One qubit and two modes with transverse and tilted coupling

With Pauli matrices X, Y, Z and untruncated oscillators a and b, in units of a's quantum,
H = Z + a†a + 1.5b†b + 0.6X(a + a†) + (0.8X + 0.4Z)(b + b†).
Bound the ground energy E from below, by sums of squares and by constraints on the ground state's moments.

Bounds are rounded outwards (lower ones down, upper ones up). Gaps and percentages come from the printed numbers, unless stated otherwise.

H is real. A Ritz state with up to 10 quanta gives E ≤ −1.48115723, which is S ≈ 0.481 below the uncoupled level at −1.000. Dropping the squares A†A with A = 0.6X + a and 1.5A†A with A = (8/15)X + (4/15)Z + b leaves −67/75 + Z, so E ≥ −1.8934, a gap of 0.86 S.

Any other squares A†A may be dropped too, if what remains acts on the qubit alone. Letting A combine a, a†, b, b† and qubit operators of the same symmetry gives −1.5420, closing 85% of that gap. Further terms in A, the best pair first, with the runners-up in brackets:
Za and Za†: −1.5185, 91% closed (in their place, the pair with Zb would reach about −1.5201 and that with Xb −1.5251).
Xb and Xb†: −1.4992, 96% closed (in their place, the pair with iYa would reach about −1.5093 and that with Zb −1.5106).
Xa and Xa†: −1.4869, 99% closed (in their place, the pair with iYb would reach about −1.4956 and that with iYa −1.4964).

Pruned and rounded, such a certificate is H = R + Σ Qᵢⱼvᵢ†vⱼ, with Q positive semidefinite and given by its lower triangle:
v = (1, X, iY, Z, b, b†, Za, Za†, Xb, Xb†),
Q = [0.221; 0.048, 0.494; −0.15, −0.437, 0.608; 0.063, 0.09, −0.084, 0.045; −0.11, 0.285, −0.053, 0.093, 0.707; 0.06, 0.145, −0.153, 0.027, −0.014, 0.067; 0.062, −0.138, 0.454, 0.028, 0.062, −0.007, 0.939; −0.062, −0.138, 0.146, −0.028, 0.007, −0.062, 0, 0.061; 0.336, −0.029, −0.183, 0.113, −0.037, 0.019, −0.034, −0.031, 0.703; 0.034, 0.079, −0.097, 0.013, −0.019, 0.037, −0.031, −0.034, 0.014, 0.023].
Expanding reproduces H's terms with oscillators, for example:
Xa: 0.454 + 0.146 = 0.6
Xb: 0.336 + 0.034 + 0.285 + 0.145 = 0.8
Zb: 0.183 + 0.097 + 0.093 + 0.027 = 0.4
a†a: 0.939 + 0.061 = 1
b†b: 0.707 + 0.067 + 0.703 + 0.023 = 1.5
a: 0.028 − 0.028 = 0
b: −0.11 + 0.06 − 0.029 + 0.079 = 0
iYa: 0.138 − 0.138 = 0
Za: 0.062 − 0.062 = 0
iYb: 0.053 − 0.153 + 0.113 − 0.013 = 0
What remains is R = −1.519 − 0.002X, whose lowest eigenvalue gives E ≥ −1.521. This short version closes 90% of the first gap.

Allowing every A that is linear in the oscillators is the same as minimizing ⟨H⟩ over moments of degree 2 with all ⟨A†A⟩ ≥ 0, and gives −1.4864. An eigenstate also has ⟨[H, O]⟩ = 0, which that optimum violates. Of the most violated cases, these four gain most, with shares from unrounded bounds:
[H, Za] = −0.6iY − Za − 1.2i(Ya² + Ya†a) − 1.6i(Yab + Yb†a) has the mean 0.028. Imposed alone, it closes 4.8% of what is left.
[H, Zb] = −0.4 − 0.8iY − 1.5Zb − 1.2i(Yab + Ya†b) − 1.6i(Yb² + Yb†b) has the mean 0.030. Imposed alone, it closes 4.5% of what is left.
[H, iYa] = −0.6Z + 2Xa − iYa − 1.2(Za² + Za†a) + 0.8(Xab + Xb†a) − 1.6(Zab + Zb†a) has the mean 0.031. Imposed alone, it closes 2.1% of what is left.
[H, iYb] = 0.4X − 0.8Z + 2Xb − 1.5iYb − 1.2(Zab + Za†b) + 0.8(Xb² + Xb†b) − 1.6(Zb² + Zb†b) has the mean 0.031. Imposed alone, it closes 1.4% of what is left.
A ground state has ⟨O†[H, O]⟩ ≥ 0 as well, since O cannot lower its energy. The cases that limit the fourth moments are
O = a²: ⟨1.2Xa†²a + 2a†²a²⟩ ≤ 0.
O = ab: ⟨0.8Xa†b†a + 0.4Za†b†a + 0.6Xa†b†b + 2.5a†b†ab⟩ ≤ 0.
O = b²: ⟨1.6Xb†²b + 0.8Zb†²b + 3b†²b²⟩ ≤ 0.

In the table O runs over the products whose commutator fits the degree, and ⟨Oᵢ†[H, Oⱼ]⟩ is a positive matrix.
constraints | moments | lower bound | gap/S | time
degree 2: squares | 32 | −1.4864 | 0.011 | 7 ms
and [H, O] | 32 | −1.4839 | 0.0057 | 8 ms
and O†[H, O] | 32 | −1.4839 | 0.0057 | 10 ms
degree 4: squares alone | 145 | −1.4864 | 0.011 | 40 ms
and O†[H, O] for O = a², ab, b² | 145 | −1.48132 | 3.4e-4 | 30 ms
and [H, O] | 145 | −1.481219 | 1.3e-4 | 40 ms
and O†[H, O] | 145 | −1.48115728 | 1.0e-7 | 90 ms
Squares of degree 4 alone gain nothing, as their quartic terms cannot cancel. The solver's residuals are bounded with the ground state's ‖aᵏψ‖ ≤ 0.6ᵏ and ‖bᵏψ‖ ≤ 0.8ᵏ, which follow from taking those powers for O. Maximizing ⟨H⟩ under the last row's constraints gives E ≤ −1.4811569 with no trial state.

With ⟨H⟩ held below the Ritz bound, the sixth row encloses these moments of the equal mixture of ground states:
moment | first row's optimum (uncertified) | proved
⟨Z⟩ | −0.780 | [−0.7881, −0.7879]
⟨Xa⟩ | −0.299 | [−0.2866, −0.2864]
⟨Xb⟩ | −0.357 | [−0.3477, −0.3475]
⟨Zb⟩ | −0.298 | [−0.3032, −0.3028]
⟨a²⟩ | 0.179 | [0.1718, 0.1720]
⟨a†a⟩ | 0.118 | [0.1101, 0.1104]
⟨b†b⟩ | 0.230 | [0.2259, 0.2262]